Second-order bounds on the C7–C8 spin correlation in 1,4-dichlorobenzene

1,4-Dichlorobenzene, C₆H₄Cl₂, has the SMILES Clc1ccc(Cl)cc1, whose order numbers its heavy atoms. It is held planar, with these (y, z) in Å and their images under y → −y and z → −z: Cl1 (0, −3.11), C2 (0, −1.39), C3 (−1.21, −0.70). Hydrogens lie on the outer bisectors, with C–H = 1.09 Å. Ĥ is the Coulomb Hamiltonian of 10 π electrons (64 more are frozen) in 8 orbitals: π₁² π₂² π₃² π₄² π₅² of Hartree–Fock (RHF) in cc-pVDZ, and the 3 virtual π combinations closest to the STO-3G space. Its rounded integrals define a finite-basis problem, not the continuum one. Energies are in Eh, with totals counted from E(RHF) = −1148.560 Eh. The Fock levels are π₁ −0.568 (17% each on C2 and C5), π₂ −0.518 (37% each on Cl1 and Cl6), π₃ −0.454 (36% each on Cl1 and Cl6), π₄ −0.364, π₅ −0.335 (23% each on C2 and C5), π₆ 0.204 (32% each on C2 and C5), π₇ 0.209 and π₈ 0.431. Percentages are uncertified weights of orbitals on atoms and, below, of vectors in excitations i → a of the RHF determinant (only the largest are listed).

ψ is the lowest of 320 ¹Ag states (in D₂h), and A is the C7–C8 spin correlation, the scalar product of the π spins on the two atoms, averaged over its D₂h images. Operators are projected on these states. Atomic orbitals are the valence STO-3G functions, projected on the active orbitals and Löwdin-orthogonalized. Enclose ⟨A⟩ in ψ with a width quadratic in the error of the trial states φ: configuration interaction truncated by excitation rank. A sharp floor under the second level may be used. Bounds are rounded outwards. Widths are taken from the printed bounds; other table entries, intermediate steps and diagnostics use unrounded values.

As exceptions, shares of the width and ratios quoted in the text come from the printed numbers. The bound s on the sine of φ's angle to ψ is rounded up.

On the ¹Ag states, verified factorizations give A₋ = −0.75 ≤ A ≤ A₊ = 0.25. The second ¹Ag level (22% π₃ → π₆), rounded down, is β = 0.301. A verified Cholesky factorization of Ĥ − β plus a rank-one term proves that only ψ lies below it (this step needs the whole matrix, and is not timed below). Let E and a be the means in φ, r = (Ĥ − E)φ, σ = ‖r‖ and f = (A − a)φ. By Temple and Eckart, the sine of φ's angle to ψ is at most s = σ/√(σ² + (β − E)²).

For x ⊥ φ, subtracting [Ĥ, |x⟩⟨φ| − |φ⟩⟨x|] from A leaves ⟨A⟩ unchanged since ψ is an eigenstate (the hypervirial theorem). In φ, the mean becomes a′ = a − 2⟨r, x⟩ and the spread ρ = ‖f − Kx‖, where K is Ĥ − E projected off φ. Splitting ψ along and across φ then puts ⟨A⟩ between a′ ∓ 2sρ + s²(A∓ − a′ ∓ 2σ‖x‖), and solving Kx ≈ f removes the term linear in s.

CISDTQ has E = −0.0678 and σ = 0.009094, so s = 0.009094/√(0.009094² + 0.3688²) ≈ 0.0247. It has a = −0.245280, ‖f‖ = 0.2576 and ⟨r, f⟩ = 5.30×10⁻⁵. On f, K has mean 0.61212 and root mean square 0.66548, so the best multiple is x = (0.61212/0.66548²) f = 1.38 f, with ρ = 0.2576×√(1 − (0.61212/0.66548)²) ≈ 0.101. With x minimizing ρ among m vectors f, Kf, …:
m | ms | ρ | ‖x‖ | a′ | 2sρ | lower | upper
0 | – | 0.258 | 0 | −0.245280 | 0.0127 | −0.259 | −0.232
1 | 0.4 | 0.101 | 0.356 | −0.245427 | 0.00498 | −0.251 | −0.240
2 | 2 | 0.0377 | 0.486 | −0.245391 | 0.00186 | −0.2476 | −0.2432
4 | 3 | 0.00791 | 0.523 | −0.245395 | 0.000390 | −0.2461 | −0.2446
8 | 5 | 0.000512 | 0.526 | −0.245407 | 2.53×10⁻⁵ | −0.24575 | −0.24507
16 | 6 | 3.10×10⁻⁶ | 0.526 | −0.245407 | 1.53×10⁻⁷ | −0.24572 | −0.24510

At m = 8 the bounds are −0.245407 − 2.53×10⁻⁵ − 0.000608×(0.505 + 0.0096) and −0.245407 + 2.53×10⁻⁵ + 0.000608×(0.495 + 0.0096). The two terms in ρ are then 7.4% of the width, against 94% at m = 0. The last x is 16% π₅ → π₈, 13% π₁ → π₆ and 10% π₃ → π₆, and its largest contributions to a′ − a are −3.6×10⁻⁵ (π₁² π₄² π₅² → π₆² π₇² π₈²), −3.5×10⁻⁵ (π₁ π₃ π₄² π₅² → π₆² π₇² π₈²) and −1.4×10⁻⁵ (π₁² π₂ π₄² π₅ → π₆² π₇² π₈²).

Diagonalization gives −0.24541, from which these errors are counted. Each row uses the first m within 15% of its best width, and the last column divides its width by 0.0773, the distance from RHF's −0.1681 to the uncertified true −0.2454 (A₋ or A₊ marks a bound no better than that):
φ | dimension | σ | s | error of a | of the last a′ | width at m = 0 | m used | lower | upper | relative width
RHF | 1 | 0.228 | 0.605 | 0.077 | −0.0043 | 0.91 | 4 | −0.54 | 0.04 | 7.5
CISD | 42 | 0.0747 | 0.201 | 0.0091 | 0.00012 | 0.25 | 8 | −0.270 | −0.221 | 0.63
CISDT | 124 | 0.0678 | 0.183 | 0.0075 | 9.1×10⁻⁵ | 0.23 | 8 | −0.265 | −0.226 | 0.50
CISDTQ | 246 | 0.00909 | 0.0247 | 0.00013 | −5.5×10⁻⁷ | 0.027 | 8 | −0.24575 | −0.24507 | 0.0088
CISDTQ5 | 302 | 0.00883 | 0.0240 | 0.00012 | −5.6×10⁻⁷ | 0.026 | 8 | −0.24573 | −0.24509 | 0.0083

From CISD to CISDTQ5, s falls 8.4-fold, the plain width 9.6-fold and the corrected one 77-fold. The RHF value, −0.168094, is first excluded by CISD, and CISDTQ proves that correlation in this space lowers ⟨A⟩ by 0.07700 to 0.07763. ⟨A⟩ is negative, as CISD is the first to prove.